Ground-state bootstrap of coupled anharmonic modes

On the whole of ℝ⁴, with ħ = 1, H = ½(p_x² + p_y² + p_z² + p_w²) + V and
  V = −0.5x² + 0.5x⁴ + 0.5y⁴ − 2z² + 0.5z⁴ + w² + 0.1w⁴ − 0.25z²w² − 0.5xyzw + 0.5zw.
Bound the ground energy E₀ on both sides.

Bounds, including derived ones, are rounded outwards (lower ones down, upper ones up). Widths, growth factors and percentages come from the printed numbers.

The ground state is invariant under (z, w) → (−z, −w) and (x, y) → (−x, −y). The partial derivatives of V are
  V_x = 2x³ − 0.5yzw − x
  V_y = −0.5xzw + 2y³
  V_z = −0.5xyw + 2z³ − 0.5zw² − 4z + 0.5w
  V_w = −0.5xyz − 0.5z²w + 0.4w³ + 0.5z + 2w
Stationarity, ⟨[H, O]⟩ = 0, gives
  O = xp_x: ⟨p_x²⟩ = 2⟨x⁴⟩ − 0.5⟨xyzw⟩ − ⟨x²⟩
  O = yp_y: ⟨p_y²⟩ = −0.5⟨xyzw⟩ + 2⟨y⁴⟩
  O = zp_z: ⟨p_z²⟩ = −0.5⟨xyzw⟩ + 2⟨z⁴⟩ − 0.5⟨z²w²⟩ − 4⟨z²⟩ + 0.5⟨zw⟩
  O = wp_w: ⟨p_w²⟩ = −0.5⟨xyzw⟩ − 0.5⟨z²w²⟩ + 0.4⟨w⁴⟩ + 0.5⟨zw⟩ + 2⟨w²⟩
  O = xp_y − yp_x: −2⟨x³y⟩ − 0.5⟨x²zw⟩ + 2⟨xy³⟩ + 0.5⟨y²zw⟩ + ⟨xy⟩ = 0
  O = zp_w − wp_z: −0.5⟨xyz²⟩ + 0.5⟨xyw²⟩ − 2.5⟨z³w⟩ + 0.9⟨zw³⟩ + 0.5⟨z²⟩ + 6⟨zw⟩ − 0.5⟨w²⟩ = 0
So E₀ = ⟨ε⟩, with ε = 1.5x⁴ − 1.5xyzw + 1.5y⁴ + 1.5z⁴ − 0.75z²w² + 0.3w⁴ − x² − 4z² + zw + 2w².

Every state has ⟨O†O⟩ ≥ 0, and the ground state also has ⟨O†[H, O]⟩ ≥ 0, as O cannot lower its energy. For O = ∂_x + W, with a polynomial W, these are ⟨P⟩ ≥ 0 and ⟨N⟩ ≥ 0, where
  P = xV_x + W² − W_x, N = ½V_xx − 2WV_x + 0.5|∇W|², and likewise in the other variables.

From below:
  O = ∂_x + 0.6x + 0.3y: P₁ = 2x⁴ − 0.5xyzw − 0.64x² + 0.36xy + 0.09y² − 0.6
  O = ∂_y + 0.3x + 0.8y: P₂ = −0.5xyzw + 2y⁴ + 0.09x² + 0.48xy + 0.64y² − 0.8
  O = ∂_z + 0.3z + 0.3w: P₃ = −0.5xyzw + 2z⁴ − 0.5z²w² − 3.91z² + 0.68zw + 0.09w² − 0.3
  O = ∂_w + 0.3z + 0.6w: P₄ = −0.5xyzw − 0.5z²w² + 0.4w⁴ + 0.09z² + 0.86zw + 2.36w² − 0.6
  ε − 0.5P₁ − 0.5P₂ − 0.5P₃ − 0.5P₄ = 0.5x⁴ − 0.5xyzw + 0.5y⁴ + 0.5z⁴ − 0.25z²w² + 0.1w⁴ − 0.725x² − 0.42xy − 0.365y² − 2.09z² + 0.23zw + 0.775w² + 1.15
This equals −1.8 + vᵀGv, where the positive pivots of G's Gaussian elimination show that it is a sum of squares:
  v = (w², zw, z², y², xy, x², 1), G = [0.1, 0, −0.195, 0, 0, 0, 0.3875; 0, 0.14, 0, 0, −0.25, 0, 0.115; −0.195, 0, 0.5, 0, 0, 0, −1.045; 0, 0, 0, 0.5, 0, −0.227, −0.1825; 0, −0.25, 0, 0, 0.454, 0, −0.21; 0, 0, 0, −0.227, 0, 0.5, −0.3625; 0.3875, 0.115, −1.045, −0.1825, −0.21, −0.3625, 2.95], pivots ≈ 0.10, 0.14, 0.12, 0.50, 0.0076, 0.40, 0.086
Hence E₀ ≥ −1.8.

From above:
  O = ∂_x + 2.5x: N₅ = −10x⁴ + 2.5xyzw + 8x² + 2.625
  O = ∂_y + 2.5y: N₆ = 2.5xyzw − 10y⁴ + 3y² + 3.125
  O = ∂_z + 1.8z + 0.1w: N₇ = 1.8xyzw + 0.1xyw² − 7.2z⁴ − 0.4z³w + 1.8z²w² + 0.1zw³ + 17.4z² − zw − 0.35w² − 0.375
  O = ∂_w + 0.1z + 1.8w: N₈ = 0.1xyz² + 1.8xyzw + 0.1z³w + 1.8z²w² − 0.08zw³ − 1.44w⁴ − 0.35z² − 2.2zw − 6.6w² + 2.625
  −ε − 0.18N₅ − 0.2N₆ − 0.24N₇ − 0.33N₈ = 0.3x⁴ − 0.033xyz² − 0.476xyzw − 0.024xyw² + 0.5y⁴ + 0.228z⁴ + 0.063z³w − 0.276z²w² + 0.0024zw³ + 0.1752w⁴ − 0.44x² − 0.6y² − 0.0605z² − 0.034zw + 0.262w² − 1.87375
This equals −2.4 + Σ vᵀGv:
  v = (w², zw, z², y², x², 1), G = [0.1752, 0.0012, −0.147, −0.071, −0.055, 0.131; 0.0012, 0.018, 0.0315, −0.0169, −0.0141, −0.017; −0.147, 0.0315, 0.228, −0.0645, −0.052, −0.03025; −0.071, −0.0169, −0.0645, 0.5, 0, −0.3; −0.055, −0.0141, −0.052, 0, 0.3, −0.22; 0.131, −0.017, −0.03025, −0.3, −0.22, 0.52625], pivots ≈ 0.18, 0.018, 0.046, 0.26, 0.024, 0.075
  v = (yw, yz, xw, xz), G = [0.142, 0.0169, −0.012, −0.12; 0.0169, 0.129, −0.118, −0.0165; −0.012, −0.118, 0.11, 0.0141; −0.12, −0.0165, 0.0141, 0.104], pivots ≈ 0.14, 0.13, 0.0020, 6.8×10⁻⁴
Hence E₀ ≤ 2.4.

Give weight 1 to x, y, z and w and weight 2 to each momentum. Both conditions, for all O up to a total weight, and stationarity, for products of two such O, form a semidefinite program in the moments. Its least and greatest ⟨H⟩ bound E₀, and its duals are checked exactly. The width between the bounds is relative to the zero-point energy, E₀ − min V ≈ 3.14.

constraints | free moments | lower | upper | width | seconds
⟨V⟩ with position moments only | 25 | −2.6571 | none | — | 0.02
weight 2, without ⟨O†[H, O]⟩ ≥ 0 | 23 | −1.68 | none | — | 0.04
weight 2 (19 operators) | 23 | −1.68 | 2.13 | 1.2 | 0.06
weight 3 (55 operators) | 79 | 0.32 | 1.16 | 0.27 | 0.5
weight 4 (140 operators) | 209 | 0.4752 | 0.68 | 0.065 | 14

Trial states give E₀ ≤ 0.59 (Hartree product) and E₀ ≤ 0.4834 (26 oscillator states a variable).

With constraints left out at weight 3, each bound's distance from the opposite end of the best interval, [0.4752, 0.4834], grows by the factor in brackets:

restriction | lower | upper
no O above weight 2 mixes three variables | 0.30 (×1.1) | 1.18 (×1.0)
⟨O†O⟩ only without momenta | −2.23 (×17) | 1.78 (×1.9)
no O of weight 3 acts on z | −0.81 (×7.9) | 1.41 (×1.4)

The same constraints bound other means. The further columns are uncertified.

mean of | certified at weight 3 | a loose optimum at weight 2, without ⟨O†[H, O]⟩ ≥ 0 | Hartree product state
x² | [0.41, 0.56] | 1.05 | 0.45
y² | [0.347, 0.420] | 0.79 | 0.36
z² | [0.8, 2.1] | 2.67 | 1.73
w² | [0.39, 0.72] | 1.43 | 0.51
xy | [−0.11, 0.02] | −0.38 | 0 within 10⁻⁴
zw | [−0.75, −0.16] | −1.31 | −0.41
y²w² | [0.14, 0.41] | 1.11 | 0.18
x⁴ | [0.50, 0.71] | 1.10 | 0.52
p_x² | [0.58, 0.74] | 0.29 | 0.59

The covariance of x and y is in [−0.11, 0.02], which leaves its sign open. A Gaussian with variances 0.41, 0.35, 0.19 and 0.38, centred at (0, 0, 1.3, −0.4), gives E₀ ≤ 0.674, above the best upper bound by 6.1% of the zero-point energy. The harmonic approximation min V + ½Σω, with min V ≈ −2.657 and ω ≈ 0.92, 1.86, 2.21, 3.45, gives 1.563, which is provably too high.